Diffusion coefficient of a generalized exclusion process with up to 2 particles a site

Each site of an infinite chain holds 0 to 2 particles. Strings of adjacent sites change at these rates:
10 ⇌ 01: 1 both ways
11 ⇌ 02: 2 forward, 1 back
20 ⇌ 11: 1 forward, 2 back
21 ⇌ 12: 3 both ways
In equilibrium the sites are independent, and 0, 1, 2 have probabilities 1/11, 2/11, 8/11. Particles are conserved, so there is no gap: if nothing else is conserved, hydrodynamics predicts that a wave of small wave number k relaxes at the rate Dk². Bound the Green–Kubo coefficient D.

Bounds are rounded outwards (lower ones down, upper ones up). Percentages come from the printed bounds, and the one after “at least” is rounded down.

The density is 18/11, and the particle number's variance per site is χ = 50/121. By the Varadhan–Spohn formula, Dχ is the infimum of ΣPc(d + δG)². The sum is over the forward moves, of probability P, rate c and particle displacement d, and δG is the change in any weighted count G of local patterns. G = 0 gives Dχ ≤ (2/121) + (4/121)(2) + (8/121) + (16/121)(3) = 6/11, so D ≤ 33/25.

Upper bounds. Let N count a pattern, with * for any site. Scaling one count optimally removes b²/A, where b = ΣPc·d·δG and A = ΣPc·δG². For G = N(12) − N(21), the flux Pc, in units of 1/14641, splits by (d, δG) as (1, −1): 480, (1, 0): 6146, (1, 1): 1184, (1, 2): 176. The distinct gains from a pattern of up to 3 sites that contains no 0, alone or less its mirror image:
G | b | A | D ≤
N(12) | 48/1331 | 0.2437 | 1.308
N(112) | 96/14641 | 0.2101 | 1.320
N(122) | 384/14641 | 0.1885 | 1.312
N(12) − N(21) | 96/1331 | 0.1617 | 1.243
N(112) − N(211) | 192/14641 | 0.04707 | 1.312
N(122) − N(221) | 768/14641 | 0.1475 | 1.275
Together, N(12) − N(21) and N(122) − N(221) have A = [[2368/14641,10496/161051], [10496/161051,261376/1771561]] and b = (96/1331, 768/14641). The weights −A⁻¹b = (−0.368, −0.193) remove b·A⁻¹b, and give D ≤ 1.232.

Lower bounds. Take other reversible rates a, of either sign, on the same moves, such that forward minus backward rates in a window equal h(window less its last site) − h(window less its first). Then ΣPa·δG = 0 for every G, and Cauchy–Schwarz gives Dχ ≥ (ΣPad)²/Σ(Pa²/c).
With each rule padded to 2 sites, take a = −3 for 10→01, 8 for 11→02, 4 for 20→11, 7 for 21→12. Then h = −3[1] + 4[2], where brackets test a pattern. So Dχ ≥ (170/121)²/(146/33), and D ≥ 867/803.
With each rule padded to 4 sites, take a = −2 for 0100→0010, 3 for 0101→0011, −2 for 0102→0012, 3 for 1100→1010, 8 for 1101→1011, 3 for 1102→1012, −2 for 2100→2010, 3 for 2101→2011, −2 for 2102→2012, 14 for 0110→0020, 12 for 0111→0021, 18 for 0112→0022, 14 for 1110→1020, 12 for 1111→1021, 18 for 1112→1022, 8 for 2110→2020, 6 for 2111→2021, 12 for 2112→2022, 7 for 0200→0110, 7 for 0201→0111, 4 for 0202→0112, 6 for 1200→1110, 6 for 1201→1111, 3 for 1202→1112, 9 for 2200→2110, 9 for 2201→2111, 6 for 2202→2112, 8 for 0210→0120, 13 for 0211→0121, 11 for 0212→0122, 13 for 1210→1120, 18 for 1211→1121, 16 for 1212→1122, 11 for 2210→2120, 16 for 2211→2121, 14 for 2212→2122. Then h = −2[*1*] + 5[*11] + 7[*2*] − [*21] + 2[*22] − 5[1*1] + 5[11*] + 2[111] − 10[112] − [12*] + 11[121] + [122] + 3[2*2] − 10[211] − 6[212] + 2[22*] + [221] − 5[222]. So Dχ ≥ (324/121)²/(211712/14641), and D ≥ 1.199.

Optimizing over all patterns, or all such rates, within a window:
sites | independent choices of a | D ≥ | D ≤ | seconds
2 | 2 | 1.0799 | 1.243 | <0.01
3 | 2 | 1.0799 | 1.2307 | 0.01
4 | 8 | 1.200 | 1.2284 | 0.09
5 | 16 | 1.204 | 1.2279 | 1
6 | 54 | 1.2211 | – | 0.7

So 1.2211 ≤ D ≤ 1.2279, a width of 0.55% of the upper bound. The uncorrelated estimate G = 0 is too high by at least 7.5%. With the same rates at other densities (a on 5 sites, G on 4):
density | bound from G = 0 | D ≥ | D ≤
34/107 | 0.7597 | 0.6959 | 0.6989
22/23 | 0.8770 | 0.7325 | 0.7522
150/79 | 1.992 | 1.958 | 1.965
1314/667 | 2.544 | 2.537 | 2.539